Moment bounds for a linear bridge between formally t₂g¹ and t₂g⁵ ions

The cluster has eight orbitals and 10 electrons, with model parameters in eV:
- ion A: orbitals xz, yz and xy at ε = 2, with yz raised by 1; U = 6, J = 1
- ligand L: orbitals x and y at ε = −6; U = 4, J = 1.2
- ion B: orbitals xz, yz and xy at ε = −14, with yz raised by 1; U = 6, J = 1
Each atom has Σ εᵢnᵢ + U Σ nᵢ↑nᵢ↓, plus Kanamori's (U − 5J/2)nᵢnⱼ − 2J Sᵢ·Sⱼ + J(c†ᵢ↑c†ᵢ↓cⱼ↓cⱼ↑ + h.c.) for each pair of its orbitals. The hopping −t Σσ (c†ᵢσ cⱼσ + h.c.) has t = 0.6 for A(xz)–L(x), A(yz)–L(y), B(xz)–L(x) and B(yz)–L(y).

E(S) is this finite model's lowest energy with total spin S, measured from −39 eV, the rounded minimum without hopping. Do high-degree operators on single atoms or bilinears between atoms give the better lower bound?

Bounds are rounded outwards (lower ones down, upper ones up). Gaps and percentages come from the printed numbers, and those marked ≤ are rounded up.

Writing n(s) for n electrons with spin s, the interacting atoms have these lowest energies at and near their fillings:
- A: 0(0) at 0; 1(1/2) at 2; 2(0) at 9; 2(1) at 7
- L: 2(0) at −9.2; 2(1) at −11.6; 3(1/2) at −12; 4(0) at −12
- B: 4(0) at −30.562; 4(1) at −32; 5(1/2) at −29; 6(0) at −22

Without hopping, a lowest state has 1(1/2) on A, 4(0) on L and 5(1/2) on B, at 2 − 12 − 29. With it, numerical eigenvectors give E(0) ≤ −0.29491, E(1) ≤ −0.29503, E(2) ≤ 1.6978 and E(3) ≤ 10.1979. For certified lower bounds we minimize ⟨H⟩ over symmetric moments that make ⟨X†Y⟩ positive semidefinite for X and Y in one list for the whole cluster, in a state annihilated by Σnᵢ − 10 and by the total Sᶻ − S and S⁺. The list always has 1, c, c† and the bilinears within each atom.

One route adds the bilinears between atoms, which gives the D, Q and G conditions. The other makes each interacting atom's density matrix positive, and adds the spin-½ parts of its cubic operators c†cc and quintic ones c†c†ccc, with adjoints, in which just one orbital, a hopping one, appears an odd number of times. For example, with A's orbitals numbered in order, the commutator of c₁↑ with that atom's energy is 2c₁↑ + 6n₁↓c₁↑ + 3n₂↑c₁↑ + 4n₂↓c₁↑ − S⁻₂c₁↓ + c†₁↓c₂↓c₂↑ + 3n₃↑c₁↑ + 4n₃↓c₁↑ − S⁻₃c₁↓ + c†₁↓c₃↓c₃↑. Spin dressing adds Sᶻc↑ + S⁻c↓, with an ion's spin and another atom's hopping electron.

constraints | moments for each S | seconds | E(0) ≥ | E(1) ≥ | gap/|E(0)|
atomic density matrices | 185, 383 | 0.5 | −0.3437 | −0.3420 | 17%
those + cubic | 467, 947 | 1.8 | −0.3158 | −0.29588 | 7.1%
those + cubic + quintic | 2609, >3600 | 12 | −0.3147 | not solved | 6.7%
DQG | 280, 678 | 1.3 | −0.29578 | −0.29514 | 0.30%
DQG + atomic density matrices | 341, 803 | 2.1 | −0.29562 | −0.29514 | 0.24%
both routes | 2693, >3600 | 12 | −0.29514 | not solved | 0.078%
both + spin dressing | 3051, >3600 | 13 | −0.29506 | not solved | 0.051%

For the singlet, which hopping takes down to −0.295 eV, the atomic route leaves 23 times the gap that DQG does. These are some uncertified optimal moments for S = 0, each rounded on its own, where a hop is Σσ (c†c + h.c.).

mean of | first row | with cubic | DQG | last row | trial state, symmetrized
electrons in A(xz) | 0.041 | 0.036 | 0.028 | 0.027 | 0.026
electrons in A(yz) | 0.024 | 0.019 | 0.017 | 0.017 | 0.017
electrons in A(xy) | 1.000 | 1.000 | 1.000 | 1.000 | 1.000
electrons in L(x) | 1.969 | 1.974 | 1.975 | 1.975 | 1.975
electrons in L(y) | 1.966 | 1.971 | 1.976 | 1.976 | 1.977
electrons in B(xz) | 1.990 | 1.997 | 1.997 | 1.998 | 1.998
electrons in B(yz) | 1.010 | 1.003 | 1.007 | 1.007 | 1.007
electrons in B(xy) | 2.000 | 2.000 | 2.000 | 2.000 | 2.000
spin squared on A | 0.831 | 0.807 | 0.792 | 0.791 | 0.791
spin squared on B | 0.750 | 0.750 | 0.748 | 0.747 | 0.747
hop A(xz)–L(x) | 0.496 | 0.448 | 0.440 | 0.437 | 0.437
hop A(yz)–L(y) | 0.398 | 0.364 | 0.359 | 0.359 | 0.358
hop L(x)–B(xz) | 0.035 | 0.015 | 0.015 | 0.013 | 0.013
hop L(y)–B(yz) | 0.241 | 0.221 | 0.166 | 0.166 | 0.166
spin product of A and B | −0.766 | −0.758 | −0.752 | −0.751 | −0.751

Scaling every hopping changes the comparison as follows.

S | factor | E(S) ≤ | with cubic | gap | DQG | gap
0 | 0.25 | −0.018592 | −0.0198 | 6.5% | −0.018596 | ≤0.03%
0 | 0.5 | −0.074240 | −0.0791 | 6.5% | −0.074292 | 0.070%
0 | 2 | −1.1465 | −1.2426 | 8.4% | −1.1583 | 1.0%
0 | 4 | −4.1223 | −4.516 | 9.6% | −4.1778 | 1.3%
1 | 0.25 | −0.018592 | −0.018596 | ≤0.03% | −0.018594 | ≤0.02%
1 | 0.5 | −0.074248 | −0.074296 | 0.065% | −0.074255 | ≤0.01%
1 | 2 | −1.1487 | −1.1637 | 1.3% | −1.1503 | 0.14%
1 | 4 | −4.1556 | −4.315 | 3.8% | −4.1669 | 0.27%